One electron on the bare nuclei of C₃H₄O (SMILES C=C=CO)

The 8 nuclei of C₃H₄O are fixed by this idealized Z-matrix, in bohr and degrees:
C1
C2 C1 2.45
C3 C2 2.45 C1 180
O4 C3 2.6 C2 119
H5 C1 2.05 C2 121 O4 90
H6 C1 2.05 C2 121 H5 180
H7 C3 2.05 C2 126 O4 180
H8 O4 1.85 C3 108 C2 0
One nonrelativistic electron in ℝ³ has H = −½Δ − Σ Zᵢ/rᵢ in atomic units. We enclose the deepest levels of this ion, C₃H₄O²⁹⁺.

Bounds are rounded outwards (lower ones down, upper ones up). Percentages come from the printed numbers.

Near a nucleus Z, the other 7 attract by Φ + U₁ + U₂ + …, where the multipole Uₗ has the angular mean square (Mₗrˡ)²/(2l+1), so M₁ is the field. Its 1s level should be near e = −Z²/2 − Φ. Distances are shown rounded, but all sums use them unrounded.
C1: Φ = 6/2.45 + 6/4.9 + 8/6.57 + 2×1/2.05 + 1/6.33 + 1/6.10 ≈ 6.189, so e ≈ −24.189. The fields, 1.0 from C2, 0.25 from C3, 0.24 from H5, 0.24 from H6 and 3 more, combine to M₁ = 1.23; M₂ = 0.486 and M₃ = 0.244.
C2: Φ = 2×6/2.45 + 8/4.35 + 2×1/3.92 + 1/4.01 + 1/4.38 ≈ 7.724, so e ≈ −25.724. The fields, 1.0 from C1, 1.0 from C3, 0.42 from O4, 0.065 from H5 and 3 more, combine to M₁ = 0.407; M₂ = 0.911 and M₃ = 0.024.
C3: Φ = 6/4.9 + 6/2.45 + 8/2.6 + 2×1/6.21 + 1/2.05 + 1/3.63 ≈ 7.836, so e ≈ −25.836. The fields, 1.2 from O4, 1.0 from C2, 0.25 from C1, 0.24 from H7 and 3 more, combine to M₁ = 1.09; M₂ = 0.598 and M₃ = 0.332.
O4: Φ = 6/6.57 + 6/4.35 + 6/2.6 + 2×1/7.77 + 1/3.93 + 1/1.85 ≈ 5.652, so e ≈ −37.652. The fields, 0.89 from C3, 0.32 from C2, 0.29 from H8, 0.14 from C1 and 3 more, combine to M₁ = 1.36; M₂ = 0.383 and M₃ = 0.186.

Cutting space into disjoint balls and their exterior, with Neumann conditions, lowers every level. For a nucleus alone in a ball of radius d, the slopes of hydrogen's regular s and p solutions at Zd give floors, in units of Z²: O (d = 1.1) has its first two levels above −0.501×64 and −0.151×64; C (d = 0.9) has its first two levels above −0.504×36 and −0.183×36; H (d = 0.6) has no level under −2.557. In O4's ball the others attract by at most Σ Z/(distance − 1.1) ≈ 6/5.47 + 6/3.25 + 6/1.5 + 2×1/6.67 + 1/2.83 + 1/0.75, which rounds up to 9.0. The exterior's potential is harmonic, so it is lowest on some ball's surface. For each ball, here are that attraction, the floors under its first two levels, and the floor under the potential on its surface.
ball | others | first | second | surface
C1 | 8.9 | −27.1 | −15.5 | −15.6
C2 | 11.4 | −29.6 | −18.0 | −18.1
C3 | 11.7 | −29.9 | −18.3 | −18.4
O4 | 9.0 | −41.1 | −18.7 | −16.3
H8 (the worst H) | 11.6 | −14.2 | – | −13.3
So at most 4 levels lie under ρ = −18.7, set by O4's second level, and the ground energy is at least −41.1, against −450 for the united atom.

With that count, Temple's lower bound lies about σ²/(−18.7 − e) under the energy of a trial function with variance σ². A plain 1s has σ² ≈ M₁²/Z² + 9M₂²/2Z⁴ + 45M₃²/Z⁶. The factor 1 + Σ Uₗ(1/(lZ²) + r/((l+1)Z)), over l ≤ L, cancels those multipoles and gains about 9M₁²/4Z⁴ + 15M₂²/2Z⁶ + 525M₃²/8Z⁸.
C1: σ² ≈ 1.23²/36 + 0.486²/288 + 0.244²/1037 ≈ 0.043, and with every remainder bounded it is at most 0.044, costing 0.044/5.49 = 0.0080. Polarizing gains 0.0026 + 3.8×10⁻⁵ + 2.3×10⁻⁶, and leaves σ² ≤ 0.0013, 0.00018, 9.1×10⁻⁵ for L = 1, 2, 3.
C2: σ² ≈ 0.407²/36 + 0.911²/288 + 0.024²/1037 ≈ 0.0075, and with every remainder bounded it is at most 0.0077, costing 0.0077/7.02 = 0.0011. Polarizing gains 0.00029 + 0.00013 + 2.3×10⁻⁸, and leaves σ² ≤ 0.0031, 2.8×10⁻⁵, 2.7×10⁻⁵ for L = 1, 2, 3.
C3: σ² ≈ 1.09²/36 + 0.598²/288 + 0.332²/1037 ≈ 0.034, and with every remainder bounded it is at most 0.035, costing 0.035/7.14 = 0.0049. Polarizing gains 0.0021 + 5.7×10⁻⁵ + 4.3×10⁻⁶, and leaves σ² ≤ 0.0016, 0.00021, 5.8×10⁻⁵ for L = 1, 2, 3.
O4: σ² ≈ 1.36²/64 + 0.383²/910 + 0.186²/5825 ≈ 0.029, and with every remainder bounded it is at most 0.030, costing 0.030/19.0 = 0.0016. Polarizing gains 0.0010 + 4.2×10⁻⁶ + 1.4×10⁻⁷, and leaves σ² ≤ 0.00022, 1.7×10⁻⁵, 8.9×10⁻⁶ for L = 1, 2, 3.

Lehmann's method treats the 4 functions together: if (H−λ)(H−ρ) is negative on the span of m of them, m levels lie between λ and ρ. Terms between sites are bounded by Cauchy–Schwarz. This and Ritz's upper bounds take 0.4 s of interval arithmetic. The table has each level's enclosure without polarization, its widths before rounding as L grows, and the best enclosure.
level | near | L=0 | widths at L=1, 2, 3 | best | width/Φ
1 | O4 | [−37.6540, −37.6523] | 1×10⁻⁵, 8×10⁻⁷, 4×10⁻⁷ | [−37.6534013, −37.6534008] | 9×10⁻⁶%
2 | C3 | [−25.8409, −25.8359] | 0.0002, 5×10⁻⁵, 3×10⁻⁵ | [−25.83814, −25.83811] | 0.0004%
3 | C2 | [−25.7250, −25.7238] | 0.0005, 2×10⁻⁵, 2×10⁻⁵ | [−25.72433, −25.72430] | 0.0004%
4 | C1 | [−24.1974, −24.1894] | 0.0002, 3×10⁻⁵, 2×10⁻⁵ | [−24.19215, −24.19213] | 0.0003%

The C levels spread over at least 1.64, from C3 up to C1. To more digits C1's e is in [−24.1894584, −24.1894583], so level 4 lies between 0.00267 and 0.00270 below it. The balls' −41.1 was 9.2% too low.